A one-dimensional cluster ABC with contact forces

The real line holds one particle A of mass 2, one particle B of mass 2 and one particle C of mass 9. H = Σpᵢ²/2mᵢ + Σgᵢⱼδ(xᵢ − xⱼ) over three pairs (ħ = 1), where g(AB) = −2, g(AC) = 1 and g(BC) = −4. Is ABC stable, and where is the bottom E of its spectrum?

Decimal bounds, including those on the margin of stability, are rounded outwards (lower ones down, upper ones up). Percentages come from the printed bounds.

A pair of reduced mass μ has the cusp exp(−κ|x|), with κ = −μg: κ(AB) = 2 × 1 = 2, κ(AC) = −1 × 18/11 = −18/11 and κ(BC) = 4 × 18/11 = 72/11. So AB is bound at −½ × 2 × 2 = −2 and BC is bound at −½ × 72/11 × 4 = −144/11.

Hall–Post: the internal kinetic energy is the sum of the pairs' relative ones with weights (mᵢ + mⱼ)/13, and each weight divides that pair's energy. Dropping the AC repulsion leaves E ≥ −2/(4/13) − (144/11)/(11/13) = −5317/242 ≥ −21.9711.

Barta: E is at least the least Hψ/ψ of any positive ψ. The product ψ of the three cusps cancels every δ, and decays in each gap at the rate a = Σκ of the pairs spanning it. With vᵢ = −∂ᵢ ln ψ/mᵢ, the three orderings up to reflection have
ordering | a | v | Hψ/ψ = −Σ½mv² | probability
ABC | 4/11, 54/11 | −2/11, −25/11, 6/11 | −4/121 − 625/121 − 162/121 = −791/121 | 47/76
ACB | 4/11, 94/11 | −2/11, −10/11, 47/11 | −4/121 − 450/121 − 2209/121 = −2663/121 | 27/76
BAC | 94/11, 54/11 | −47/11, 20/11, 6/11 | −2209/121 − 400/121 − 162/121 = −2771/121 | 1/38
The least value, in BAC, proves E ≥ −2771/121 ≥ −22.9009. The probabilities go as 1/Πa, and averaging gives E ≤ −2605/209 ≤ −12.4641.

The v need not be a gradient. Squaring ∂ᵢ + mᵢvᵢ proves E ≥ −max Σ½mv² whenever the separation speeds of two neighbours, before and after their exchange, add up to at least −2g: 4 for AB, −2 for AC and 8 for BC. The optimum rounds to this, with v reversed and negated in mirror images.
ordering | v | Σ½mv²
ABC | −1.57, −2.81, 0.98 | 14.6828
ACB | −0.46, −0.68, 3.53 | 14.7533
BAC | −3.2, 2.04, 0.26 | 14.7058
In ACB, for instance, AC has −0.22 − 1.78 = −2 with CAB and CB has 4.21 + 3.79 = 8 with ABC. Hence E ≥ −14.7533.

For an upper bound, let the rate in a gap depend freely on the two groups that it separates: a = 1.5 for A–BC, 7.5 for B–AC and 6.9 for C–AB.
ordering | probability | v | Σ½mv² | contacts Σga
ABC | 0.4717 | −0.75, −2.7, 23/30 | 10.50 | −3 − 27.6 = −30.6
ACB | 0.4340 | −0.75, −2/3, 3.75 | 16.63 | 1.5 − 30 = −28.5
BAC | 0.0943 | −3.75, 0.3, 23/30 | 16.80 | −15 + 6.9 = −8.1
The unrounded entries give E ≤ −13.8150, and sums of 3, 8 and 24 such functions give −13.9460, −14.0546 and −14.0672 (0.66 s).

Against E ≤ −14.0672, relative gaps are 56% for Hall–Post, 63% for Barta and 4.6% for the unrounded v, whose bound is −14.7190 (8 ms). Dropping the AC repulsion lowers that to −16.115. Uncertified, the optimum's multipliers (and the trial state) give probability 0.455 (0.450) to ACB, 0.365 (0.443) to ABC and 0.180 (0.107) to BAC, while ⟨δ⟩ is 2.30 (1.65) for AB, 0.84 (1.22) for AC and 6.42 (6.51) for BC.

Thresholds are −144/11 for A + BC, −2 for C + AB and 0 for B + AC. So ABC is stable, by at least 0.9762 and at most 1.6281, against A + BC.